Self-gravitating matter in 3D: 15 fermions (11 up, 4 down)

In the 3D continuum, with ħ = G = m = 1, 15 fermions (11 up, 4 down) have H = Σ pᵢ²/2 − Σ 1/rᵢⱼ, with 105 pairs. Bound the lowest energy E at zero total momentum.

Final and intermediate bounds are rounded outwards (lower ones down, upper ones up). Gaps come from the printed bounds.

1. Pairs. Since Σ pᵢ² = Σ (pᵢ − pⱼ)²/15, H is 2/15 of a sum over pairs of −∇² − 15/(2r), whose lowest even and odd levels are −225/16 and −225/64. Ignoring the Pauli principle, E ≥ −14·(225/16) = −1575/8 ≥ −196.88.
The swaps of internal states sum to at least the total content (column − row) of the Young diagram with rows 11, 4, which is 55 + 2 = 57. So on average at least 81 pairs are odd in space, and E ≥ −(2/15)(24·(225/16) + 81·(225/64)) = −2655/32 ≥ −82.97.

2. Each particle as a nucleus. Following Lévy-Leblond, H = Σᵢ Σⱼ (pⱼ²/28 − 1/(2rᵢⱼ)) over j ≠ i. For each i the other 14 are independent fermions with levels −7/(4n²), where n = 1, 2, 3, … has 1, 4, 9, … orbitals.
For eleven choices of i they fill the shells as 2, 7, 5, and Σ 1/n² = 2 + 7/4 + 5/9 = 155/36.
For four choices of i they fill the shells as 2, 6, 6, and Σ 1/n² = 2 + 6/4 + 6/9 = 25/6.
So E ≥ −(7/4)·(11·(155/36) + 4·(25/6)) = −16135/144 ≥ −112.05.

3. A determinant. Fill the unit oscillator's orbitals, labelled by Cartesian quanta: (0,0,0) (1,0,0) (0,1,0) (0,0,1) (2,0,0) (1,1,0) (1,0,1) (0,2,0) (0,1,1) (0,0,2) (3,0,0) for spin up; (0,0,0) (1,0,0) (0,1,0) (0,0,1) for spin down. The pair distribution follows from the form factors ⟨a|e^(ik·r)|b⟩, quoted without e^(−x/2), where x = k²/2. Each mode contributes the Laguerre polynomial Lₙ(y) on the diagonal, and the squared modulus (m!/n!)y^(n−m)[Lₘ^(n−m)(y)]² between m < n quanta, with y half the square of that component of k.
Averaged over directions, the square of the diagonal form factors' sum is 225 − 210x + 73.8x² − 12.6x³ + 377x⁴/315 − 16x⁵/231 + x⁶/468.
Exchange removes the sum of all squared moduli, 11 + 5.6x² − 44x³/35 + 47x⁴/126 − 5x⁵/231 + x⁶/468 (spin up) and 4 + x² (spin down).
Halving the rest, Σ⟨e^(ik·rᵢⱼ)⟩ = (105 − 105x + 33.6x² − 397x³/70 + 173x⁴/420 − x⁵/42)e^(−x). By Fourier transformation, xʲe^(−x) adds to ⟨rˢ⟩ the Gaussian's value times (−s/2)(1 − s/2)…(j − 1 − s/2).
In Σ⟨1/rᵢⱼ⟩ the powers of x count as 1, 1/2, 3/4, 15/8, … times √(2/π), which gives (105 − 105/2 + 25.2 − 1191/112 + 173/64 − 45/64)·√(2/π) ≥ 55.106.
No particle can lose a quantum, so the centre of mass is in its ground state, and the relative motion has the oscillator energy 21 + 21 = 42, half of it kinetic.
The best dilation gives E ≤ −55.106²/84 ≤ −36.15. Jensen's inequality with Σ⟨rᵢⱼ²⟩ = 630 would have given only −105³/(630·84) ≤ −21.87.

Result: −82.97 ≤ E ≤ −36.15. Relative to the trial state's total binding, 36.15, the gaps are 445% (pairs), 130% (even and odd pairs) and 210% (Lévy-Leblond). As bosons in one Gaussian, the 15 would reach −(105·√(2/π))²/42 ≤ −167.11, so the Pauli principle costs at least 84.14.

Second case. With ħ = G = m = 1, 15 fermions (10 up, 5 down) have H = Σ pᵢ²/2 − Σ 1/rᵢⱼ, with 105 pairs.

1. Pairs. Since Σ pᵢ² = Σ (pᵢ − pⱼ)²/15, H is 2/15 of a sum over pairs of −∇² − 15/(2r), whose lowest even and odd levels are −225/16 and −225/64. Ignoring the Pauli principle, E ≥ −14·(225/16) = −1575/8 ≥ −196.88.
The swaps of internal states sum to at least the total content (column − row) of the Young diagram with rows 10, 5, which is 45 + 5 = 50. So on average at least 155/2 pairs are odd in space, and E ≥ −(2/15)((55/2)(225/16) + (155/2)(225/64)) = −5625/64 ≥ −87.90.

2. Each particle as a nucleus. Following Lévy-Leblond, H = Σᵢ Σⱼ (pⱼ²/28 − 1/(2rᵢⱼ)) over j ≠ i. For each i the other 14 are independent fermions with levels −7/(4n²), where n = 1, 2, 3, … has 1, 4, 9, … orbitals.
For ten choices of i they fill the shells as 2, 8, 4, and Σ 1/n² = 2 + 8/4 + 4/9 = 40/9.
For five choices of i they fill the shells as 2, 7, 5, and Σ 1/n² = 2 + 7/4 + 5/9 = 155/36.
So E ≥ −(7/4)·(10·(40/9) + 5·(155/36)) = −16625/144 ≥ −115.46.

3. A determinant. Fill the unit oscillator's orbitals, labelled by Cartesian quanta: (0,0,0) (1,0,0) (0,1,0) (0,0,1) (2,0,0) (1,1,0) (1,0,1) (0,2,0) (0,1,1) (0,0,2) for spin up; (0,0,0) (1,0,0) (0,1,0) (0,0,1) (2,0,0) for spin down.
Averaged over directions, the square of the diagonal form factors' sum is 225 − 200x + 62.8x² − 856x³/105 + 17x⁴/45.
Exchange removes the sum of all squared moduli, 10 + 5x² − x³ + x⁴/4 (spin up) and 5 + 1.4x² − 3x³/35 + x⁴/36 (spin down).
Halving the rest, Σ⟨e^(ik·rᵢⱼ)⟩ = (105 − 100x + 28.2x² − 53x³/15 + x⁴/20)e^(−x).
In Σ⟨1/rᵢⱼ⟩ the powers of x count as 1, 1/2, 3/4, 15/8, … times √(2/π), which gives (105 − 50 + 21.15 − 53/8 + 21/64)·√(2/π) ≥ 55.734.
No particle can lose a quantum, so the centre of mass is in its ground state, and the relative motion has the oscillator energy 20 + 21 = 41, half of it kinetic.
The best dilation gives E ≤ −55.734²/82 ≤ −37.88. Jensen's inequality with Σ⟨rᵢⱼ²⟩ = 615 would have given only −105³/(615·82) ≤ −22.95.

Result: −87.90 ≤ E ≤ −37.88. Relative to the trial state's total binding, 37.88, the gaps are 420% (pairs), 132% (even and odd pairs) and 205% (Lévy-Leblond). As bosons in one Gaussian, the 15 would reach −(105·√(2/π))²/42 ≤ −167.11, so the Pauli principle costs at least 79.21.

Third case. With ħ = G = m = 1, 15 fermions (9 up, 6 down) have H = Σ pᵢ²/2 − Σ 1/rᵢⱼ, with 105 pairs.

1. Pairs. Since Σ pᵢ² = Σ (pᵢ − pⱼ)²/15, H is 2/15 of a sum over pairs of −∇² − 15/(2r), whose lowest even and odd levels are −225/16 and −225/64. Ignoring the Pauli principle, E ≥ −14·(225/16) = −1575/8 ≥ −196.9.
The swaps of internal states sum to at least the total content (column − row) of the Young diagram with rows 9, 6, which is 36 + 9 = 45. So on average at least 75 pairs are odd in space, and E ≥ −(2/15)(30·(225/16) + 75·(225/64)) = −2925/32 ≥ −91.5.

2. Each particle as a nucleus. Following Lévy-Leblond, H = Σᵢ Σⱼ (pⱼ²/28 − 1/(2rᵢⱼ)) over j ≠ i. For each i the other 14 are independent fermions with levels −7/(4n²), where n = 1, 2, 3, … has 1, 4, 9, … orbitals.
For 15 choices of i they fill the shells as 2, 8, 4, and Σ 1/n² = 2 + 8/4 + 4/9 = 40/9.
So E ≥ −(7/4)·(15·(40/9)) = −350/3 ≥ −116.7.

3. A determinant. Fill the unit oscillator's orbitals, labelled by Cartesian quanta: (0,0,0) (1,0,0) (0,1,0) (0,0,1) (2,0,0) (1,1,0) (1,0,1) (0,2,0) (0,0,2) for spin up; (0,0,0) (1,0,0) (0,1,0) (0,0,1) (2,0,0) (0,2,0) for spin down.
Averaged over directions, the square of the diagonal form factors' sum is 225 − 200x + 961x²/15 − 304x³/35 + 547x⁴/1260.
Exchange removes the sum of all squared moduli, 9 + 59x²/15 − 5x³/7 + 27x⁴/140 (spin up) and 6 + 1.8x² − 6x³/35 + 19x⁴/315 (spin down).
Halving the rest, Σ⟨e^(ik·rᵢⱼ)⟩ = (105 − 100x + 175x²/6 − 3.9x³ + 19x⁴/210)e^(−x).
In Σ⟨1/rᵢⱼ⟩ the powers of x count as 1, 1/2, 3/4, 15/8, … times √(2/π), which gives (105 − 50 + 175/8 − 117/16 + 19/32)·√(2/π) ≥ 55.976.
No particle can lose a quantum, so the centre of mass is in its ground state, and the relative motion has the oscillator energy 20 + 21 = 41, half of it kinetic.
The best dilation gives E ≤ −55.976²/82 ≤ −38.2. Jensen's inequality with Σ⟨rᵢⱼ²⟩ = 615 would have given only −105³/(615·82) ≤ −22.9.

Result: −91.5 ≤ E ≤ −38.2. Relative to the trial state's total binding, 38.2, the gaps are 415% (pairs), 140% (even and odd pairs) and 205% (Lévy-Leblond). As bosons in one Gaussian, the 15 would reach −(105·√(2/π))²/42 ≤ −167.1, so the Pauli principle costs at least 75.6.